Slicing a planar region

(a) A particle is confined by hard walls to |x| < 1 and |y| < w/2, where w = 1/4 − x²/4. Enclose the lowest eigenvalue E₀ of −∇².
(b) As in (a), with w = 1/3 − x²/3.
(c) As in (a), with w = 1/2 − x²/2.

Bounds are rounded outwards (lower ones down, upper ones up), and the constants 5.78 and 49/5 are rounded down. Gaps and percentages come from the rounded numbers as printed.

(a) As
  1/4 − w = x²/4 ≥ 0
the region fits in a rectangle, and E₀ ≥ π²(1/4 + 16) = 65π²/4 > 160.3. The region's area is 1/2 − 1/6 = 1/3, so by Faber–Krahn, with the unit disc's level above 5.78, E₀ ≥ 5.78π/(1/3) = 867π/50 > 54.4.

Each vertical slice costs at least π²/w², and π² > 49/5. So for any f(x) > 0, E₀ ≥ inf U with U = 49/(5w²) − f″/f.

f = (1 − x²)e^(−17x²/2) has −f″/f = −(19 − 374x² + 289x⁴)/((1 + x)(x − 1)), and
  (1 − x)²(1 + x)²(U − 349/2) = 13/10 − 44x² + 977x⁴/2 − 289x⁶ = (x² − 1/20)²(2298/5 − 289x²) + 151/1000 + 1073x²/400 ≥ 0
so E₀ ≥ 349/2 = 174.5.

f = e^(−9x²) has −f″/f = 18 − 324x², and
  (1 − x)²(1 + x)²(U − 873/5) = 1/5 − 54x²/5 + 2457x⁴/5 − 324x⁶ = (729/5)(x² − 1/27)² + x⁴(1728/5 − 324x²) ≥ 0
so E₀ ≥ 873/5 = 174.6.

The state g(x)√(2/w) cos(πy/w) has the energy ∫[g′² + π²g²/w² + (π²/12 + 1/4)g²w′²/w²] and the squared norm ∫g², if g(±1) = 0. For g = 4(1 − x²)³w = 1 − 4x² + 6x⁴ − 4x⁶ + x⁸,
  ∫g′² = 128/3 − 768/5 + 1920/7 − 2560/9 + 1920/11 − 768/13 + 128/15 = 131072/45045
  ∫g²/w² = 32 − 64 + 96 − 640/7 + 160/3 − 192/11 + 32/13 = 32768/3003
  ∫g²w′²/w² = 8/3 − 48/5 + 120/7 − 160/9 + 120/11 − 48/13 + 8/15 = 8192/45045
  ∫g² = 2 − 16/3 + 56/5 − 16 + 140/9 − 112/11 + 56/13 − 16/15 + 2/17 = 65536/109395
so E₀ ≤ [131072/45045 + 2048/45045 + π²(32768/3003 + 2048/135135)]/(65536/109395) < 185.0.

So 174.6 ≤ E₀ ≤ 185.0, a gap of 5.9% of E₀ itself. Numerically (uncertified) E₀ ≈ 176.98. On the same scale the lower bounds 160.3, 54.4, 174.5 and 174.6 miss it by 9.4%, 69%, 1.4% and 1.3%, and the upper by 4.5%.

(b) As
  1/3 − w = x²/3 ≥ 0
the region fits in a rectangle, and E₀ ≥ π²(1/4 + 9) = 37π²/4 > 91.2. The region's area is 2/3 − 2/9 = 4/9, so by Faber–Krahn, with the unit disc's level above 5.78, E₀ ≥ 5.78π/(4/9) = 2601π/200 > 40.8.

f = e^(−7x²) has −f″/f = 14 − 196x², and
  (1 − x)²(1 + x)²(U − 509/5) = 2/5 − 102x²/5 + 1521x⁴/5 − 196x⁶ = (x² − 1/30)²(4307/15 − 196x²) + 4(x² − 13/100)² + 451/33750 ≥ 0
so E₀ ≥ 509/5 = 101.8.

f = (1 − x²)e^(−6x²) has −f″/f = −2(7 − 102x² + 72x⁴)/((1 + x)(x − 1)), and
  (1 − x)²(1 + x)²(U − 1019/10) = 3/10 − 71x²/5 + 2461x⁴/10 − 144x⁶ = (x² − 1/30)²(473/2 − 144x²) + 67/1800 + 259x²/150 ≥ 0
so E₀ ≥ 1019/10 = 101.9.

For g = 3(1 − x²)³w = 1 − 4x² + 6x⁴ − 4x⁶ + x⁸,
  ∫g′² = 128/3 − 768/5 + 1920/7 − 2560/9 + 1920/11 − 768/13 + 128/15 = 131072/45045
  ∫g²/w² = 18 − 36 + 54 − 360/7 + 30 − 108/11 + 18/13 = 6144/1001
  ∫g²w′²/w² = 8/3 − 48/5 + 120/7 − 160/9 + 120/11 − 48/13 + 8/15 = 8192/45045
  ∫g² = 2 − 16/3 + 56/5 − 16 + 140/9 − 112/11 + 56/13 − 16/15 + 2/17 = 65536/109395
so E₀ ≤ [131072/45045 + 2048/45045 + π²(6144/1001 + 2048/135135)]/(65536/109395) < 106.4.

So 101.9 ≤ E₀ ≤ 106.4, a gap of 4.3% of E₀ itself. Numerically (uncertified) E₀ ≈ 103.50. On the same scale the lower bounds 91.2, 40.8, 101.8 and 101.9 miss it by 12%, 61%, 1.6% and 1.5%, and the upper by 2.8%.

(c) As
  1/2 − w = x²/2 ≥ 0
the region fits in a rectangle, and E₀ ≥ π²(1/4 + 4) = 17π²/4 > 41.94. The region's area is 1 − 1/3 = 2/3, so by Faber–Krahn, with the unit disc's level above 5.78, E₀ ≥ 5.78π/(2/3) = 867π/100 > 27.23.

f = e^(−5x²) has −f″/f = 10 − 100x², and
  (1 − x)²(1 + x)²(U − 289/6) = 31/30 − 71x²/3 + 971x⁴/6 − 100x⁶ = (x² − 1/12)²(871/6 − 100x²) + 109/4320 + 11x²/9 ≥ 0
so E₀ ≥ 289/6 > 48.16.

f = (1 − x²)e^(−4x²) has −f″/f = −2(5 − 52x² + 32x⁴)/((1 + x)(x − 1)), and
  (1 − x)²(1 + x)²(U − 2183/45) = 31/45 − 764x²/45 + 5377x⁴/45 − 64x⁶ = (x² − 1/12)²(496/5 − 64x²) + 433x⁴/45 ≥ 0
so E₀ ≥ 2183/45 > 48.51.

For g = 2(1 − x²)³w = 1 − 4x² + 6x⁴ − 4x⁶ + x⁸,
  ∫g′² = 128/3 − 768/5 + 1920/7 − 2560/9 + 1920/11 − 768/13 + 128/15 = 131072/45045
  ∫g²/w² = 8 − 16 + 24 − 160/7 + 40/3 − 48/11 + 8/13 = 8192/3003
  ∫g²w′²/w² = 8/3 − 48/5 + 120/7 − 160/9 + 120/11 − 48/13 + 8/15 = 8192/45045
  ∫g² = 2 − 16/3 + 56/5 − 16 + 140/9 − 112/11 + 56/13 − 16/15 + 2/17 = 65536/109395
so E₀ ≤ [131072/45045 + 2048/45045 + π²(8192/3003 + 2048/135135)]/(65536/109395) < 50.13.

So 48.51 ≤ E₀ ≤ 50.13, a gap of 3.3% of E₀ itself. Numerically (uncertified) E₀ ≈ 49.827. On the same scale the lower bounds 41.94, 27.23, 48.16 and 48.51 miss it by 16%, 45%, 3.3% and 2.6%, and the upper by 0.61%.